Zero-point energy of HPBr with the exact kinetic energy

In HPBr, let ρ₁ and ρ₂ be the vectors from the central P to H and Br, in units of 1.424 and 2.229 Å, and θ the angle between them. Put uᵢ = 1/|ρᵢ|, zᵢ = 1 − uᵢ and d = cos θ + 0.083. With the commonest isotopes and the centre of mass removed, in cm⁻¹,

H = −8.249∇₁² − 0.04299∇₂² − (0.5181∇₁ + 0.331∇₂)² + V₁ + V₂ + (8.249u₁² + 0.04299u₂²)(2490d² + 430d³) + W,
V₁ = 162000z₁² − 36000z₁³ + 20000z₁⁶,
V₂ = 271000z₂² − 551000z₂³ + 80000000z₂⁶,
W = 1100z₁z₂ + 6200z₁u₁d − 22000z₂u₁d.

The potential was fitted to B3LYP/def2-TZVPP gradients near equilibrium, except for the sixth powers, which were added to keep each Vᵢ above most of its quadratic term. The rounded numbers define H. Bound the lowest of its levels E₀ ≤ E₁ ≤ … with zero angular momentum. All claims are about this model, not about experiment.

Bounds, including any figure marked "at least", are rounded outwards (lower ones down, upper ones up), and the coefficients of inequalities in the safe direction. Gaps and percentages come from the printed bounds.

Three steps lead to a solvable operator below H. The term with the sum of gradients is the central P atom's kinetic energy, which is nonnegative and is dropped. By Sturm's theorem V₁ ≥ 141000z₁² and V₂ ≥ 221000z₂². And completing squares, 1100z₁z₂ ≥ −132z₁² − 2300z₂², 6200z₁u₁d ≥ −5420z₁² − 215·8.249u₁²d² and −22000z₂u₁d ≥ −68300z₂² − 215·8.249u₁²d²; the bend on the other bond is lowered by the same 430d², to match.

At zero angular momentum ψ depends only on the lengths ρᵢ and on c = cos θ, and on ρ₁ρ₂ψ each −∇ᵢ² acts as −∂²/∂ρᵢ² + uᵢ²L², with L² = −∂_c(1 − c²)∂_c. What is left therefore separates, since both bonds see the same angular operator L² + 2060d² + 430d³. Its lowest levels λ are at least 44.43 and 133.63, as found in Legendre polynomials with the potential among high degrees replaced by its minimum.

Each bond is then a Kratzer problem k(−∂²/∂ρ² + λu²) + Dz², with levels D(1 − g/n²) for g = D/k and n = v + ½ + √(g + λ + ¼), v = 0, 1, …. For P–H, k = 8.249 and D = 141000 − 132 − 5420 = 135448, so g ≈ 16419.9 and the lowest has n − √g ≈ 0.674222 and an energy of at least 1414.17. For P–Br, k = 0.04299 and D = 221000 − 2300 − 68300 = 150400, so g ≈ 3498490 and the lowest has n − √g ≈ 0.511944 and an energy of at least 82.29. Adding the two bonds' energies at the same λ, for quanta (v₁, v₂, angular), gives E₀ ≥ 1496.46 from (0, 0, 0), E₁ ≥ 1657.02 from (0, 1, 0), E₂ ≥ 1817.32 from (0, 2, 0) and E₃ ≥ 1977.37 from (0, 3, 0) (100 ms).

That bound on E₀ is 278 under the best upper bound below, or 16% of E₀. In the best trial state below (uncertified), the central atom's kinetic energy accounts for 95 of it, the lowered stretching curves for 93 and the cross terms for 77; the other 13 is gained by relaxing the state.

Temple's inequality needs a bound on E₁ above E₀ ≈ 1774.8, and 1657.02 is below it. Call the separable operator H₀. The levels of H₀ + t(H − H₀) rise with t, so a lower bound at one t holds at all larger t, and for H. If at some t a level's Ritz value is under the known bound on the next, Lehmann's method bounds that level and all lower ones from below. Starting from the separable state (0, 3, 0), with 520 functions (30 s):

t | known | Ritz value of the level beneath, at this t | new bounds
0.18 | E₃ ≥ 1977.37 | 1962.7 | E₂ ≥ 1962.7
0.54 | E₂ ≥ 1962.7 | 1943.6 | E₁ ≥ 1943.6

Now take ρ₁^138.5 exp(−138ρ₁) ρ₂^1334.5 exp(−1333ρ₂) (1 − cos θ)^27(1 + cos θ)^22 times a polynomial in ρ₁, ρ₂ and cos θ. All integrals are rational multiples of its norm (4.2 s). The Ritz energy ε is an upper bound, and with E₁ ≥ 1943.6 and the variance σ², Temple's lower bound is ε − σ²/(1943.6 − ε), provided that the denominator is positive.

degree | functions | ε | σ² | Temple's bound | gap/E₀
0 | 1 | 1786 | 12990 | 1703 | 4.7%
2 | 10 | 1775.3 | 1204 | 1768.0 | 0.41%
4 | 35 | 1774.83 | 44.23 | 1774.56 | 0.015%
6 | 84 | 1774.813 | 3.122 | 1774.793 | 0.0011%
8 | 165 | 1774.8116 | 0.3418 | 1774.8095 | 0.00012%
10 | 286 | 1774.81152 | 0.04798 | 1774.81122 | 1.7×10⁻⁵%

So 1774.81122 ≤ E₀ ≤ 1774.81152 for HPBr. The harmonic frequencies of this H are 2350.9, 836.6 and 400.6, and half their sum, 1794.05, is too high by at least 19. The best state has ⟨z₁⟩ = 0.0110, ⟨z₂⟩ = 0.00174 and ⟨d⟩ = −0.0037, uncertified.

Gaps and ratios use the printed bounds unless stated. Intermediate decimals and uncertified values are each rounded from full precision, but the half sum and the gain from relaxing use the printed ones. The final lower bound is the row of degree 10.